Density-matrix bounds for H₂CNCN as it twists about C1–N1, (6e, 6o)

The model geometry is planar Cs, with these bond lengths in Å: C1–N1 1.23; C2–N1 1.30; C2–N2 1.15; C1–H1 1.08; C1–H2 1.09. Angles: N1–C2–N2 180°, C2–N1–C1 135°, H1–C1–N1 119°, H2–C1–N1 124°. Dihedral: C2–N1–C1–H1 180°. From there the two halves turn rigidly about C1–N1, until the dihedral H1–C1–N1–C2 is θ = 180°, 160°, 140°, 125°, 110°, 100° and 90°. At each point H is the Coulomb Hamiltonian of 6 electrons in the 6 natural orbitals of a singlet CASSCF/cc-pVDZ solution, with 11 inner orbitals kept full. This finite model is defined by its integrals in double precision, and its lower bounds say nothing about the continuum.

Orbitals at 180° (main atomic weights):
1: π(C2–N1, C2–N2); C2 2p 41%, N2 2p 27%, N1 2p 24%
2: in-plane π(C2–N2); N2 2p 58%, C2 2p 39%
3: π(C1–N1); C1 2p 34%, N1 2p 32%, N2 2p 24%
4: π*(C1–N1, C2–N2); C1 2p 46%, N2 2p 22%, N1 2p 20%
5: in-plane π*(C2–N2); C2 2p 51%, N2 2p 41%
6: π*(C–N); C2 2p 40%, N2 2p 26%, N1 2p 22%

E(θ) is H's lowest singlet eigenvalue, in millihartree (mEh) from −185.754 hartree. The correlation energy will mean its depth below the restricted Hartree–Fock solution of H that is reached from Φ, the closed-shell determinant of these orbitals with most weight in that state. How do the lower bounds hold up along this path, and do MP2 or coupled cluster fall below them?

Energy bounds are rounded outwards (lower ones down, upper ones up), and MP2, CCSD and CCSD(T) energies towards E. The bounds' gaps, and the percentages that follow, come from the printed numbers.

⟨H⟩ is linear in the one- and two-electron density matrices (the moments), so its minimum under conditions that every state obeys is a lower bound, here certified in interval arithmetic. The minimizing moments are called the optimum. With annihilators a, occupations n = a†a and their total N, ⟨B†B⟩ ≥ 0 for any linear combination B of monomials aa (D), a†a† (Q) or a†a (G). For aaa (T1) or a†aa (T2), the three-electron terms cancel in ⟨B†B + BB†⟩ ≥ 0. The moments are spin-invariant, and obey the sum rules ⟨X(N − 6)⟩ = ⟨XS_z⟩ = 0 for X = 1 or a†a.

Full CI gives the trial state Ψ, which is numerically exact, so the gaps below are the lower bounds' own slack.
θ | natural occupations | weight of Φ | correlation energy | E ≤
180° | 1.95 1.94 1.91 0.09 0.06 0.05 | 0.91 | 109 | −109.321
160° | 1.95 1.94 1.91 0.09 0.06 0.05 | 0.91 | 109 | −104.950
140° | 1.95 1.94 1.91 0.09 0.06 0.05 | 0.90 | 110 | −92.771
125° | 1.95 1.95 1.91 0.09 0.06 0.05 | 0.90 | 111 | −80.385
110° | 1.95 1.95 1.91 0.09 0.06 0.05 | 0.90 | 111 | −68.178
100° | 1.95 1.95 1.91 0.09 0.06 0.05 | 0.90 | 111 | −62.277
90° | 1.95 1.95 1.91 0.09 0.06 0.05 | 0.90 | 111 | −59.913

Lower bounds, with each gap as a share of the correlation energy:
θ | DQ | DQG | DQG+T1 | DQG+T1+T2
180° | −416 (281%) | −114.53 (4.8%) | −111.53 (2.0%) | −110.052 (0.67%)
160° | −410 (280%) | −110.16 (4.8%) | −107.15 (2.0%) | −105.679 (0.67%)
140° | −394 (274%) | −97.96 (4.7%) | −94.95 (2.0%) | −93.491 (0.65%)
125° | −378 (268%) | −85.48 (4.6%) | −82.52 (1.9%) | −81.093 (0.64%)
110° | −359 (262%) | −73.06 (4.4%) | −70.26 (1.9%) | −68.866 (0.62%)
100° | −349 (258%) | −66.96 (4.2%) | −64.32 (1.8%) | −62.951 (0.61%)
90° | −345 (257%) | −64.50 (4.1%) | −61.94 (1.8%) | −60.581 (0.60%)
mean seconds | 0.2 | 0.3 | 0.5 | 2.8

Next is the DQG optimum, uncertified. An eigenvalue is the least value of a condition's mean square over B with coefficients of norm 1 (– if above −10⁻⁵).
θ | DQG gap | largest difference from Ψ's occupations | T1 eigenvalue | T2 eigenvalue | gap closed by T1
180° | 5.209 | 0.0064 | −0.0067 | −0.011 | 58%
160° | 5.21 | 0.0063 | −0.0068 | −0.012 | 58%
140° | 5.189 | 0.0062 | −0.0070 | −0.012 | 58%
125° | 5.095 | 0.0064 | −0.0072 | −0.012 | 58%
110° | 4.882 | 0.0066 | −0.0075 | −0.012 | 57%
100° | 4.683 | 0.0066 | −0.0077 | −0.012 | 56%
90° | 4.587 | 0.0065 | −0.0078 | −0.013 | 56%

At 180°, Ψ has the leading weights |222000⟩ 0.906, |220200⟩ 0.022, |121101⟩ 0.018 (digits are occupations of that point's natural orbitals, in order). The DQG optimum violates T2, for example on orbitals 1 [π(C2–N1, C2–N2)], 3 [π(C1–N1)], 4 [π*(C1–N1, C2–N2)] and 6 [π*(C–N)]. Take B₁ = a†₁↓a₆↑a₃↑ and B₂ = a†₁↓a₄↑a₁↑ (braces are anticommutators).
rounded mean of | Ψ | DQG
{B₁†, B₁} = (1−n₁↓)n₃↑n₆↑ + n₁↓(1−n₃↑)(1−n₆↑) = n₁↓ − n₁↓n₃↑ − n₁↓n₆↑ + n₃↑n₆↑ | 0.0296 | 0.0346
{B₂†, B₂} = n₁↑(1−n₁↓)n₄↑ + (1−n₁↑)n₁↓(1−n₄↑) | 0.0104 | 0.0020
{B₁†, B₂} = [(1−n₁↓) + n₁↓]a†₃↑a†₆↑a₄↑a₁↑ = a†₃↑a†₆↑a₄↑a₁↑ | 0.0134 | 0.0122
In the last column the cross term's size exceeds the Cauchy–Schwarz limit √(0.0346×0.0020) = 0.0083. For B = B₁ − 2B₂, ⟨B†B + BB†⟩ = 0.0346 + 4×0.0020 − 4×0.0122 = −0.0062, against 0.0176 in Ψ. Alone, this 2×2 block gives E ≥ −114.48, closing 1.0% of the gap.

That optimum also violates T1, for example on orbitals 1 [π(C2–N1, C2–N2)], 3 [π(C1–N1)], 4 [π*(C1–N1, C2–N2)] and 6 [π*(C–N)]. Take B₁ = a₆↓a₆↑a₃↑ and B₂ = a₆↓a₄↑a₁↑.
rounded mean of | Ψ | DQG
{B₁†, B₁} = n₃↑n₆↑n₆↓ + (1−n₃↑)(1−n₆↑)(1−n₆↓) = 1 − n₃↑ − n₆↑ − n₆↓ + n₃↑n₆↑ + n₃↑n₆↓ + n₆↑n₆↓ | 0.0290 | 0.0340
{B₂†, B₂} = n₁↑n₄↑n₆↓ + (1−n₁↑)(1−n₄↑)(1−n₆↓) | 0.0105 | 0.0025
{B₁†, B₂} = [n₆↓ + (1−n₆↓)]a†₃↑a†₆↑a₄↑a₁↑ = a†₃↑a†₆↑a₄↑a₁↑ | 0.0134 | 0.0122
In the last column the cross term's size exceeds the Cauchy–Schwarz limit √(0.0340×0.0025) = 0.0092. For B = B₁ − 3B₂, ⟨B†B + BB†⟩ = 0.0340 + 9×0.0025 − 6×0.0122 = −0.0167, against 0.0431 in Ψ. Alone, this 2×2 block gives E ≥ −114.49, closing 0.8% of the gap.

At 160°, where the DQG gap is largest in mEh, Ψ has the leading weights |222000⟩ 0.906, |220200⟩ 0.023, |121101⟩ 0.017. The DQG optimum violates T1, for example on orbitals 1 [π(C2–N1, C2–N2)], 3 [π(C1–N1)], 4 [π*(C1–N1, C2–N2)] and 6 [π*(C2–N1, C2–N2)]. Take B₁ = a₆↓a₆↑a₃↑, B₂ = a₆↓a₄↑a₃↑ and B₃ = a₆↓a₄↑a₁↑.
rounded mean of | Ψ | DQG
{B₁†, B₁} = n₃↑n₆↑n₆↓ + (1−n₃↑)(1−n₆↑)(1−n₆↓) = 1 − n₃↑ − n₆↑ − n₆↓ + n₃↑n₆↑ + n₃↑n₆↓ + n₆↑n₆↓ | 0.0304 | 0.0349
{B₂†, B₂} = n₃↑n₄↑n₆↓ + (1−n₃↑)(1−n₄↑)(1−n₆↓) | 0.0155 | 0.0137
{B₃†, B₃} = n₁↑n₄↑n₆↓ + (1−n₁↑)(1−n₄↑)(1−n₆↓) | 0.0109 | 0.0033
{B₁†, B₂} = [n₃↑n₆↓ − (1−n₃↑)(1−n₆↓)]a†₆↑a₄↑ = −(1 − n₃↑ − n₆↓)a†₆↑a₄↑ | 0.0067 | 0.0036
{B₁†, B₃} = [n₆↓ + (1−n₆↓)]a†₃↑a†₆↑a₄↑a₁↑ = a†₃↑a†₆↑a₄↑a₁↑ | −0.0130 | −0.0119
{B₂†, B₃} = [n₄↑n₆↓ − (1−n₄↑)(1−n₆↓)]a†₃↑a₁↑ = −(1 − n₄↑ − n₆↓)a†₃↑a₁↑ | 0.0041 | 0.0052
For B = B₁ − B₂ + 2B₃, the last column gives ⟨B†B + BB†⟩ = 0.0349 + 0.0137 + 4×0.0033 − 2×0.0036 − 4×0.0119 − 4×0.0052 = −0.0138, against 0.0077 in Ψ. Alone, this 3×3 block gives E ≥ −109.99, closing 3.3% of the gap.

That optimum also violates T2, for example on orbitals 1 [π(C2–N1, C2–N2)], 3 [π(C1–N1)], 4 [π*(C1–N1, C2–N2)] and 6 [π*(C2–N1, C2–N2)]. Take B₁ = a†₁↓a₆↑a₃↑ and B₂ = a†₁↓a₄↑a₁↑.
rounded mean of | Ψ | DQG
{B₁†, B₁} = (1−n₁↓)n₃↑n₆↑ + n₁↓(1−n₃↑)(1−n₆↑) = n₁↓ − n₁↓n₃↑ − n₁↓n₆↑ + n₃↑n₆↑ | 0.0306 | 0.0354
{B₂†, B₂} = n₁↑(1−n₁↓)n₄↑ + (1−n₁↑)n₁↓(1−n₄↑) | 0.0106 | 0.0023
{B₁†, B₂} = [(1−n₁↓) + n₁↓]a†₃↑a†₆↑a₄↑a₁↑ = a†₃↑a†₆↑a₄↑a₁↑ | −0.0130 | −0.0119
In the last column the cross term's size exceeds the Cauchy–Schwarz limit √(0.0354×0.0023) = 0.0090. For B = B₁ + 3B₂, ⟨B†B + BB†⟩ = 0.0354 + 9×0.0023 − 6×0.0119 = −0.0153, against 0.0480 in Ψ. Alone, this 2×2 block gives E ≥ −110.14, closing 0.4% of the gap.

At 90°, Ψ has the leading weights |222000⟩ 0.904, |220200⟩ 0.031, |022002⟩ 0.013. The DQG optimum violates T2, for example on orbitals 2 [π(C2–N1, C2–N2)], 3 [π(C1–N1)], 4 [π*(C1–N1)] and 5 [π*(C2–N2)]. Take B₁ = a†₄↓a₅↑a₃↑, B₂ = a†₅↓a₅↑a₂↑ and B₃ = a†₂↓a₃↑a₂↑.
rounded mean of | Ψ | DQG
{B₁†, B₁} = n₃↑(1−n₄↓)n₅↑ + (1−n₃↑)n₄↓(1−n₅↑) = n₄↓ − n₃↑n₄↓ + n₃↑n₅↑ − n₄↓n₅↑ | 0.0498 | 0.0456
{B₂†, B₂} = n₂↑n₅↑(1−n₅↓) + (1−n₂↑)(1−n₅↑)n₅↓ | 0.0099 | 0.0075
{B₃†, B₃} = n₂↑(1−n₂↓)n₃↑ + (1−n₂↑)n₂↓(1−n₃↑) | 0.0083 | 0.0069
{B₁†, B₂} = −[n₅↑ + (1−n₅↑)]a†₃↑a†₅↓a₄↓a₂↑ = −a†₃↑a†₅↓a₄↓a₂↑ | −0.0108 | −0.0154
{B₁†, B₃} = −[n₃↑ + (1−n₃↑)]a†₂↓a†₅↑a₄↓a₂↑ = −a†₂↓a†₅↑a₄↓a₂↑ | −0.0039 | −0.0049
{B₂†, B₃} = [n₂↑ + (1−n₂↑)]a†₂↓a†₅↑a₅↓a₃↑ = a†₂↓a†₅↑a₅↓a₃↑ | −0.0043 | −0.0059
For B = B₁ + 2B₂ + 2B₃, the last column gives ⟨B†B + BB†⟩ = 0.0456 + 4×0.0075 + 4×0.0069 − 4×0.0154 − 4×0.0049 − 8×0.0059 = −0.0252, against 0.0294 in Ψ. Alone, this 3×3 block, the better of two tried, gives E ≥ −64.34, closing 3.5% of the gap.

MP2, CCSD (iterated from the CISD amplitudes) and CCSD(T) are floating-point values for the same H, on the restricted Hartree–Fock solution that Φ relaxes to.
θ | HOMO–LUMO gap (hartree) | MP2 | CCSD | CCSD(T)
180° | 0.58 | −84.1 | −108.16 | −108.49
160° | 0.58 | −79.5 | −103.79 | −104.12
140° | 0.57 | −66.6 | −91.62 | −91.96
125° | 0.57 | −53.6 | −79.24 | −79.59
110° | 0.56 | −41.1 | −67.04 | −67.40
100° | 0.57 | −35.2 | −61.15 | −61.51
90° | 0.57 | −32.8 | −58.80 | −59.15
All the values shown lie above the upper bounds, and so above E.

One point's lower bound and another's upper bound enclose E(90°) − E(180°), which the trial energies put at 49.408.
conditions | at least | at most | width over that
DQG | −64.50 − (−109.321) = 44.821 | −59.913 − (−114.53) = 54.617 | 20%
DQG+T1 | −61.94 − (−109.321) = 47.381 | −59.913 − (−111.53) = 51.617 | 8.6%
DQG+T1+T2 | −60.581 − (−109.321) = 48.74 | −59.913 − (−110.052) = 50.139 | 2.8%
DQG+T1 proves that 180° is the lowest of these points in this orbital space, whereas DQG cannot rule out 160°.